13 repelling beads joined by 12 springs into a star with arms of 1, 1, 1, 3, 3 and 3 springs

Classical beads a to m move in a plane. Each of the springs ab, bc, cd, de, df, dg, dh, dk, hi, ij, kl, lm has the energy r²/2, and each of the 78 pairs of beads adds 1/r, r being their distance. Springs can cross. Enclose the lowest energy E₀.

Bounds are rounded outwards (lower ones down, upper ones up), the best c down, and energies in other dimensions up. Unless stated otherwise, gaps come from the printed bounds.

For any w > 0, 1/r ≥ m(w) − wr²/2 with m = (3/2)w^(1/3), and equality at w = 1/r³. Giving each pair a weight w leaves Σ m(w) plus a quadratic form in the positions, with the matrix Ω = L − L(w), where L is the springs' graph Laplacian and L(w) that of the weights. So Ω ⪰ 0 proves E₀ ≥ Σ m(w).

Equal weights. The degrees are 1, 2, 2, 6, 1, 1, 1, 2, 2, 1, 2, 2, 1, and det(λ − L) = λ(λ − 1)²(λ³ − 5λ² + 6λ − 1)²(λ⁴ − 12λ³ + 41λ² − 46λ + 13). Its lowest nonzero root, 0.1981, must cover the eigenvalue 13w of L(w), so w = 0.01523 (rounded down) and E₀ ≥ 29.00.

Paths. There are 12, 21, 18, 18, 6, 3 pairs at graph distances D = 1, 2, 3, 4, 5, 6. Try w = c/D³. By Cauchy–Schwarz a pair's r² is at most D times the sum of r² along a shortest path, so it loads each spring there by c/D², shared equally among such paths. The loads, divided by c, are
cd dh dk: 1 + 6/4 + 8/9 + 9/16 + 4/25 + 2/36 = 4.1669
bc hi kl: 1 + 2/4 + 6/9 + 7/16 + 4/25 + 2/36 = 2.8197
de df dg: 1 + 5/4 + 3/9 + 3/16 = 2.7708
ab ij lm: 1 + 1/4 + 1/9 + 5/16 + 2/25 + 2/36 = 1.8092
Loads up to 1 keep Ω ⪰ 0, so c ≈ 0.2400. The unrounded c gives m ≈ 0.9321, 0.4661, 0.3107, 0.2330, 0.1864, 0.1554 and E₀ ≥ 32.34. Testing Ω directly allows c = 0.3512, for 36.72.

Free weights. E is convex in the Gram matrix of the beads, so its minimum in 12 dimensions is easy to find, and its unrounded distances give the best w, here rounded down.
pairs | D | r | w | m | r in 2D
ab ij lm | 1 | 1.179 | 0.61 | 1.2721 | 1.18
bc hi kl | 1 | 1.436 | 0.338 | 1.0449 | 1.44
cd dh dk | 1 | 1.831 | 0.162 | 0.8177 | 1.97
de df dg | 1 | 1.367 | 0.391 | 1.0969 | 1.24
ac hj km | 2 | 2.614 | 0.0559 | 0.5735 | 2.62
bd di dl | 2 | 3.266 | 0.0287 | 0.4593 | 3.41
ce cf cg eh ek fh fk gh gk | 2 | 2.399 | 0.0724 | 0.6252 | 1.72–3.20
ch ck hk | 2 | 3.070 | 0.0345 | 0.4883 | 3.41
ef eg fg | 2 | 2.147 | 0.1 | 0.6962 | 2.14
ad dj dm | 3 | 4.444 | 0.0113 | 0.3366 | 4.59
be bf bg ei el fi fl gi gl | 3 | 3.664 | 0.0203 | 0.4092 | 2.99–4.65
bh bk ci cl hl ik | 3 | 4.352 | 0.0121 | 0.3444 | 4.71
ae af ag ej em fj fm gj gm | 4 | 4.774 | 0.00919 | 0.3142 | 4.11–5.83
ah ak cj cm hm jk | 4 | 5.463 | 0.00613 | 0.2745 | 5.83
bi bl il | 4 | 5.498 | 0.00601 | 0.2727 | 5.91
ai al bj bm im jl | 5 | 6.527 | 0.00359 | 0.2297 | 6.95
aj am jm | 6 | 7.495 | 0.00237 | 0.2000 | 7.95
Ω has the diagonal 0.271, 0.919, 1.121, 4.221, 0.103, 0.103, 0.103, 1.121, 0.919, 0.271, 1.121, 0.919, 0.271, and exact elimination finds only the positive pivots 0.271, 0.358, 0.165, 0.642, 0.004, 0.004, 0.003, 0.624, 0.429, 0.0006, 0.164, 0.009. So E₀ ≥ 39.00. Weights of 14 digits (0.02 s) give 39.02, and with the best of 150 descents in 2D,
39.02 ≤ E₀ ≤ 39.94.

Relative to the upper bound, the gap is 27% with equal weights, 19% with paths, 8.1% with the best c and 2.3% with free weights. The relaxed optimum spans 5 dimensions (numerically), with Σx² = 47.9, 47.9, 4.57, 2.31, 2.31 along its principal axes. The trial has Σx² = 57.2, 57.2. Of the gap, from unrounded values, 0.8% is the quadratic form Ω, and the tangents lose 99.2%, led by the rows of ce (60.8%), be (18.8%) and ae (8.8%). The best energies found in 1D (51.90) and in 3D (39.32) obey the same bound.